Bound states of a network with eleven attractive vertices and four leads

The wires are AD, BK, CF, DG, EH, GJ, HI, IK, IL, JM of length 1; AB, AC, CE, FM, LN of length 2. Half-infinite leads start at F, G, I and K. A continuous ψ has the energy ∫ψ′² + Σαψ(vertex)², with α = −2 at B, D, E, F, H, I, J, K, L, M and N; α = 0 at A, C and G. Count the levels λ = −κ² below the continuum, and bound them.

Bounds on λ and κ are rounded outwards (lower ones down, upper ones up), and for the supersolution κ coth κℓ is rounded down and κ/sinh κℓ up. Percentages and factors come from the printed bounds, and are rounded up.

For given vertex values, named after the vertices, the least energy is approached with ψ linear on the wires and nearly constant on the leads:

2A² − B²/2 + 2C² − E²/2 − F²/2 + 2G² + I² − L²/2 − M²/2 − 3N²/2 − AB − AC − 2AD − 2BK − CE − 2CF − 2DG − 2EH − FM − 2GJ − 2HI − 2IK − 2IL − 2JM − LN
= −(3/2)(N + L/3)² − (1/3)(L + 3I)² − (1/2)(B + A + 2K)² − (1/2)(E + C + 2H)² − (1/2)(F + 2C + M)² + 2(G − D/2 − J/2)² − (1/2)(D + 2A + J)² + 2(H + C/2 − I/2)² + (7/2)(I + C/7 − 2K/7)² + (12/7)(K + 7A/12 + C/12)² + (47/12)(A − 7C/47 + 12J/47)² + (180/47)(C + 7J/180 + 47M/180)² − (47/180)(J + 187M/47)² + (182/47)M².

With seven negative squares, there are exactly seven negative levels.

Cutting every wire at its midpoint lowers all levels, and forcing ψ = 0 at a vertex's neighbours raises the lowest. Either way, each attractive vertex is left at the centre of a star, whose κ solves one equation.

vertex | cut star | pinned star
B, E, L, M | κ[tanh(κ/2) + tanh(κ)] = 2, κ ≤ 1.362 | κ[coth(κ) + coth(2κ)] = 2, κ ≥ 0.742
D, H, J | κ[2 tanh(κ/2)] = 2, κ ≤ 1.544 | unbound: Σ1/ℓ = 2 ≥ 2
F | κ[1 + tanh(κ/2) + tanh(κ)] = 2, κ ≤ 0.926 | κ[1 + coth(κ) + coth(2κ)] = 2, κ ≥ 0.368
I | κ[1 + 3 tanh(κ/2)] = 2, κ ≤ 0.889 | unbound: Σ1/ℓ = 3 ≥ 2
K | κ[1 + 2 tanh(κ/2)] = 2, κ ≤ 1.028 | unbound: Σ1/ℓ = 2 ≥ 2
N | κ[tanh(κ)] = 2, κ ≤ 2.066 | κ[coth(2κ)] = 2, κ ≥ 1.99

So −4.27 ≤ λ₁ ≤ −3.96.

For given vertex values, the least energy plus κ²∫ψ² is a quadratic form. Its matrix Q has the diagonal α + κ×(leads) + Σκ coth κℓ and the off-diagonals −κ/sinh κℓ. At κ = 2.01, (κ coth κℓ, κ/sinh κℓ) is (2.083, 0.549) for ℓ = 1; (2.011, 0.073) for ℓ = 2. Rounded down and applied to (1, 1, 1, 1, 1, 1, 1, 1, 1, 1, 1, 1, 1, 20), Q gives

A: 6.105×1 − 0.073×(1 + 1) − 0.549×1 = 5.41
B: 2.094×1 − 0.073×1 − 0.549×1 = 1.472
C: 6.105×1 − 0.073×(1 + 1) − 0.549×1 = 5.41
D: 2.166×1 − 0.549×(1 + 1) = 1.068
E: 2.094×1 − 0.073×1 − 0.549×1 = 1.472
F: 4.104×1 − 0.549×1 − 0.073×1 = 3.482
G: 6.176×1 − 0.549×(1 + 1) = 5.078
H: 2.166×1 − 0.549×(1 + 1) = 1.068
I: 6.259×1 − 0.549×(1 + 1 + 1) = 4.612
J: 2.166×1 − 0.549×(1 + 1) = 1.068
K: 4.176×1 − 0.549×(1 + 1) = 3.078
L: 2.094×1 − 0.549×1 − 0.073×20 = 0.085
M: 2.094×1 − 0.073×1 − 0.549×1 = 1.472
N: 0.011×20 − 0.073×1 = 0.147

Such a positive vector with no negative row (a supersolution) makes Q positive semidefinite, so λ₁ ≥ −4.0401. In general Q has one negative pivot for each level below −κ². Take the pivots from A to N.

At κ = 2.002 they are 6.08, 2.08, 6.08, 2.10, 2.08, 4.03, 6.01, 2.01, 6.08, 2.10, 3.96, 2.03, 1.93, 0.00070, and at 2.001 the negative one is N's −0.00030, so −4.0081 ≤ λ₁ ≤ −4.0040.
At κ = 1.28 they are 4.09, 0.780, 4.08, 0.841, 0.780, 1.92, 3.56, 0.225, 1.12, 0.822, 0.972, −0.029, 0.057, 0.344, and at 1.279 the negative ones are L's −0.093 and N's −0.32, so −1.6384 ≤ λ₂ ≤ −1.6358.
At κ = 1.269 they are 4.06, 0.762, 4.05, 0.823, 0.762, 1.89, 3.51, 0.185, 0.482, 0.803, 0.197, −8.41, 0.0029, −0.726, and at 1.268 the negative ones are K's −0.033, M's −0.0011 and N's −0.68, so −1.6104 ≤ λ₃ ≤ −1.6078.
At κ = 1.08 they are 3.58, 0.453, 3.56, 0.523, 0.453, 1.35, 2.49, −0.804, 4.02, 0.447, 0.076, −0.077, −0.623, 0.785, and at 1.079 the negative ones are H's −0.81, L's −0.14, M's −0.80 and N's −0.15, so −1.1664 ≤ λ₄ ≤ −1.1642.
At κ = 0.89 they are 3.14, 0.163, 3.10, 0.206, 0.162, 0.781, −0.401, −4.30, 2.82, 2.55, −2.59, −0.052, 1.52, 0.020, and at 0.889 the negative ones are G's −0.44, H's −4.4, K's −2.6, L's −0.054 and N's −0.016, so −0.7921 ≤ λ₅ ≤ −0.7903.
At κ = 0.85 they are 3.05, 0.105, 3.00, 0.112, 0.103, 0.617, −4.13, −7.92, 2.64, 0.663, −4.86, −0.143, −0.176, 0.077, and at 0.849 the negative ones are G's −4.4, H's −8.1, K's −4.9, L's −0.14, M's −0.20 and N's −0.00032, so −0.7225 ≤ λ₆ ≤ −0.7208.
At κ = 0.568 they are 2.50, −0.262, 2.45, −0.064, −0.258, 0.117, 15.1, 0.563, 0.288, −0.362, 11.2, −0.141, −7.73, 0.021, and at 0.567 the negative ones are B's −0.26, D's −0.065, E's −0.26, J's −4.5, L's −0.21, M's −8.1 and N's −0.45, so −0.3227 ≤ λ₇ ≤ −0.3214.

Against those upper bounds, κ² of the deepest cut stars overstates the binding energies by at most 6.7%, 46%, 49%, a factor of 2.1, a factor of 2.4, a factor of 2.6 and a factor of 5.8, and the supersolution, with κ set just above the numerical ground state's, overstates the first by at most 0.91%.

With R the inverse of the zero-energy form's matrix, changing one α by −1/Rᵥᵥ makes that form singular, and a level passes through zero.

vertex | α | Rᵥᵥ | the count becomes
A | 0 | 47/182 | 8 for α < −182/47 ≈ −3.87
B | −2 | 9/26 | 8 for α < −44/9 ≈ −4.89
C | 0 | 47/182 | 8 for α < −182/47 ≈ −3.87
D | −2 | −149/182 | 6 for α ≥ −116/149 ≈ −0.779
E | −2 | 9/26 | 8 for α < −44/9 ≈ −4.89
F | −2 | −149/182 | 6 for α ≥ −116/149 ≈ −0.779
G | 0 | 47/182 | 8 for α < −182/47 ≈ −3.87
H | −2 | 61/91 | 8 for α < −213/61 ≈ −3.49
I | −2 | 9/26 | 8 for α < −44/9 ≈ −4.89
J | −2 | 47/182 | 8 for α < −276/47 ≈ −5.87
K | −2 | 61/91 | 8 for α < −213/61 ≈ −3.49
L | −2 | 3/26 | 8 for α < −32/3
M | −2 | 47/182 | 8 for α < −276/47 ≈ −5.87
N | −2 | −17/26 | 6 for α ≥ −8/17 ≈ −0.471